Two-mode Rabi model: lowest level of a sector

A doublet (σz = ±1, σ₊ = σ₋† = |↑⟩⟨↓|) couples to untruncated oscillators a and b. In units of a's quantum,
H = a†a + b†b + σz + 0.1(ab + a†b†)(σ₊ + σ₋).
Enclose the lowest energy E among the states that H connects to |0,0,↓⟩ (no quanta in a, none in b).

Bounds and percentage ranges are rounded outwards (lower ends down, upper ends up). Gaps, misses and percentage errors come from the printed numbers.

abσ₊ annihilates |0,0,↓⟩, and a†b†σ₊ and a†b†σ₋ alternately generate |0,0,↓⟩, |1,1,↑⟩, |2,2,↓⟩, |3,3,↑⟩, |4,4,↓⟩, …. In this chain d(n) = ⟨n|H|n⟩ and β(n) = ⟨n−1|H|n⟩², counting sites from 0.
|2j,2j,↓⟩: d(2j) = 2j + 2j − 1 = 4j − 1, β(2j) = 0.01(2j)².
|2j+1,2j+1,↑⟩: d(2j+1) = (2j+1) + (2j+1) + 1 = 4j + 3, β(2j+1) = 0.01(2j+1)².
Thus d = −1, 3, 3, 7, 7, 11, 11, 15, … and β = 0, 0.01, 0.04, 0.09, 0.16, 0.25, 0.36, 0.49, ….

For any weight q > 0, a link can lower the energy by at most qψ(n)² + (β/q)ψ(n−1)², by a completed square. So H ≥ diag R, with R(n) = d(n) − q(n) − β(n+1)/q(n+1) and q(0) = 0. The weights q(2j) = 1.6(2j) and q(2j+1) = 1.6(2j+1) give
R(2j) = 4j − 1 − 1.6(2j) − 0.00625(2j+1) = 0.7875j − 1.00625,
R(2j+1) = 4j + 3 − 1.6(2j+1) − 0.00625(2j+2) = 0.7875j + 1.3875.
So R = −1.00625, 1.3875, −0.21875, 2.175, 0.56875, … and E ≥ R(0) = −1.00625.

Now keep sites 0 to 3 exact. Beyond site 3, R(n) ≥ R(4) = 0.56875 ≥ x = −1.0027, so there the pivots of H − x, eliminated inwards by p(n) = d(n) − x − β(n+1)/p(n+1), are at least q(n). From q(4) = 6.4, rounding down:
p(3): 8.0027 − 0.16/6.4 → 7.9777
p(2): 4.0027 − 0.09/7.9777 → 3.9914
p(1): 4.0027 − 0.04/3.9914 → 3.9926
p(0): 0.0027 − 0.01/3.9926 → 0.0001
All are positive, so E ≥ −1.0027. The state ψ = (200, −5) has Σψ² = 40025 and Σdψ² = −40000 + 75 = −39925, and the links subtract 2(1000√0.01) ≥ 200, so ⟨H⟩ ≤ (−39925 − 200)/40025 ≤ −1.0024.

The coupling lowers the level by S = d(0) − E ≈ 0.00250. Each row is a separate certificate, whose pivots keep more digits than the worked ones.
last site kept | lower (pivots) | upper (chain cut there) | gap/S | time
1 | −1.0025063 | −1.0024984 | 0.0032 | 3 ms
2 | −1.002504719 | −1.002504689 | 1.2e-5 | 4 ms
3 | −1.0025047072 | −1.0025047070 | 8.0e-8 | 4 ms

The bound −1.00625 misses by 150% of S, of which 40% is ⟨R⟩ − R(0) and 60% the dropped squares. Uncertified, ⟨a†a⟩ ≈ 6.30e-4, ⟨b†b⟩ ≈ 6.30e-4 and ⟨σz⟩ ≈ −0.999.

Second-order perturbation theory about site 0 gives −1 − 0.01/4 ≈ −1.0025000000, which is too high by 0.19% of S. Fourth order adds (0.01/4²)(0.01/4 − 0.04/4) ≈ −0.0000046875, and the sum, −1.0025046875, is too high by 7.8e-4% to 7.9e-4% of S. Without the odd links (rotating-wave approximation) the lowest level is the unpaired |0,0,↓⟩, at −1, which is too high by 100% of S.

With the couplings scaled by λ, new round weights, and the miss and S taken from each row's upper bound:
λ | bound from the least R | E | its miss/S
0.25 | −1.000500 | [−1.000157, −1.000156] | 221%
0.5 | −1.002000 | [−1.000626, −1.000625] | 220%
1.5 | −1.01500 | [−1.00565, −1.00564] | 166%
2 | −1.0250 | [−1.0101, −1.0100] | 150%
3 | −1.0563 | [−1.0229, −1.0228] | 147%